Heat-bath dynamics of the paths of a 3-state Markov chain

A doubly infinite sequence of the letters a, b, c is a stationary Markov chain, whose transition matrix is [[3,2,0], [3,1,1], [0,2,3]]/5. At rate 1 each site is redrawn given all the others. Bound the generator's gap Δ in equilibrium.

All bounds are rounded outwards (lower ones down, upper ones up). The percentage width comes from the printed bounds, as does the percentage after “at least”, which is rounded down.

Minus the generator is H = Σhᵢ, with projectors hᵢ = 1 − (conditional average over site i). In each context, with a dot for that site, the odds of a:b:c are
3:2:0 in a·a
3:1:0 in a·b b·a
6:1:2 in b·b
0:1:3 in b·c c·b
0:2:9 in c·c
Elsewhere its value is forced.
The moves connect all fillings of 2 or more sites, so only constants are invariant.

Path coupling gives Δ ≥ κ if a one-site difference between two copies always heals faster, by κ, than it spreads. The same update rule extends to forbidden configurations, so the copies may pass through those. The difference heals at rate 1, and spreads at the total variation by which it shifts a neighbour's law. When the site beyond is a, b, c, that is:
difference | either side | worst total
a/b | 3/20, 2/9, 3/4 | 3/2
a/c | 3/5, 3/4, 9/11 | 18/11
b/c | 3/4, 2/3, 3/44 | 3/2
So κ = 1 − 18/11 = −7/11, which fails.

On 2 free sites (in parentheses) between fixed ones, the slowest blocks of H are
a(aa,ab,ba,bb,bc)b (and 1 more with this spectrum): [[117,−45,−72,0,0], [−135,180,0,−45,0], [−108,0,168,−20,−40], [0,−135,−120,295,−40], [0,0,−120,−20,140]]/180, characteristic polynomial x(x − 1)(x − 2)(240x² − 480x + 203), eigenvalues 0, (60 − √555)/60, 1, (60 + √555)/60, 2
a(ab,bb,bc)c (and 1 more with this spectrum): [[1,−1,0], [−3,6,−3], [0,−1,1]]/4, eigenvalues 0, 1/4, 7/4
b(aa,ab,ba,bb,bc,cb,cc)b: [[18,−9,−9,0,0,0,0], [−27,39,0,−4,0,−8,0], [−27,0,39,−4,−8,0,0], [0,−24,−24,64,−8,−8,0], [0,0,−24,−4,55,0,−27], [0,−24,0,−4,0,55,−27], [0,0,0,0,−9,−9,18]]/36, eigenvalues 0, 1/4, 31/36, 41/36, 7/4, …
b(ab,bb,bc,cb,cc)c (and 1 more with this spectrum): [[132,−44,0,−88,0], [−264,649,−297,−88,0], [0,−99,396,0,−297], [−264,−44,0,632,−324], [0,0,−99,−72,171]]/396, characteristic polynomial x(x − 1)(x − 2)(528x² − 1056x + 245), eigenvalues 0, 0.268, 1, 1.73, 2

The transfer matrix on a, b, c is [[3,2,0], [3,1,1], [0,2,3]]/5. From (5x + 1)(5x − 3)(x − 1) = 0 its top eigenvalue is 1, with left vector (3, 2, 1) and right (1, 1, 1). So P(aa) = 3/10, P(ab) = 1/5, P(ba) = 1/5, P(bb) = 1/15, P(bc) = 1/15, P(cb) = 1/15, P(cc) = 1/10.

Upper bounds. A test function Σₓe^(ikx)uₓ gives Δ ≤ f/S, its Dirichlet form over its variance, per site. Below, [w] is 1 where the string w occurs and 0 elsewhere. For u = [c] at k = 0, f sums probability × rate × |change|² over one direction of each move that contributes: b(c→a)b 2/75 × 2/3 × 1; b(c→b)b 2/75 × 1/9 × 1; b(c→b)c 1/25 × 1/4 × 1; c(c→b)b 1/25 × 1/4 × 1; c(c→b)c 3/50 × 2/11 × 1. S is the Fourier sum of the covariances at all distances. The best few distinct bounds from each length of string, with k the best multiple of π/2 or π/3 for each u:
u | mean | covariance at distance 0, 1, … | k | S | f | Δ ≤
[a] | 1/2 | 1/4, 1/20, 1/20 | 0 | 7/12 | 119/750 | 34/125
[c] | 1/6 | 5/36, 13/180, 41/900 | 0 | 55/108 | 767/14850 | 0.102
[a] − [c] | 1/3 | 5/9, 13/45, 41/225 | 0 | 55/27 | 0.246 | 0.121
[b] − [c] | 1/6 | 17/36, 1/180, 53/900 | 0 | 79/108 | 0.2942 | 0.403
[bc] | 1/15 | 14/225, −1/225, 1/1125 | 0 | 37/675 | 47/1485 | 235/407
[cc] | 1/10 | 9/100, 1/20, 13/500 | 0 | 97/300 | 7/110 | 0.197
[bcc] | 1/25 | 24/625, −1/625, −1/625 | 0 | 61/1875 | 94/6875 | 282/671
[ccc] | 3/50 | 141/2500, 81/2500, 9/500 | 0 | 513/2500 | 963/13750 | 214/627
Optimizing u on 2, 3, 4, 5, 6 sites (4, 10, 24, 58, 140 parameters, 0.1 s) gives Δ ≤ 0.0890, 0.0739, 0.0726, 0.0723, 0.0721 at k = 0.

Lower bounds. Let εₘ be the least nonzero level of m consecutive terms with the worst fixed boundary. Terms more than 1 apart commute, so their products are ≥ 0, and ‖h‖ ≤ 1. Squaring the block and adding its translates, as Knabe did, then gives Δ ≥ (mεₘ − 1)/(m − 1), which no length below makes positive. More flexibly, a semidefinite program makes Σᵢⱼhᵢhⱼ/(m − |i − j|) − γΣhᵢ/m + Y⊗1 − 1⊗Y ≥ 0 on the block, where Y acts on the excited states of m − 1 terms, within each class of strings that they connect. Over all translates Y cancels and only distant products are missing, so H² ≥ γH and Δ ≥ γ.
m | largest matrix | εₘ ≥ | that boundary | unknowns in Y | γ | seconds
2 | 7 | 1/4 | a…c | 9 | fails (≈ −0.48) | 0.03
3 | 17 | 0.1643 | b…b | 79 | fails (≈ −0.0055) | 0.04
4 | 41 | 0.1325 | b…b | 528 | 0.0528 | 0.2
5 | 99 | 0.1140 | b…c | 3244 | 0.0629 | 7
6 | 239 | 0.1017 | b…c | – | not run | 0.1

What mattered at m = 4. Each version of that inequality is limited by a worst block state (uncertified), whose products at distance 0, 1, … add up to about the best γ, in units of its energy. With Y = 0 it has 15, 35, 35, 15% of its energy on successive terms (averaged over degenerate states), whereas Y forces equal shares.
version | % of its energy in the leading contexts | products by distance | γ
Y = 0 | b·b: 46, c·c: 19, b·c: 11, c·b: 11, the rest: 13 | 1.000, −1.204, 0.087, 0.001 | none
no products beyond distance 1 | b·b: 43, c·c: 15, b·c: 14, c·b: 14, the rest: 14 | 1.000, −1.192 | none
full | b·b: 45, c·c: 17, b·c: 12, c·b: 12, the rest: 14 | 1.0000, −1.0329, 0.0838, 0.0020 | 0.0528

So 0.0629 ≤ Δ ≤ 0.0721, a width of 13% of the upper bound. The level ε₆ exceeds Δ by at least 41%.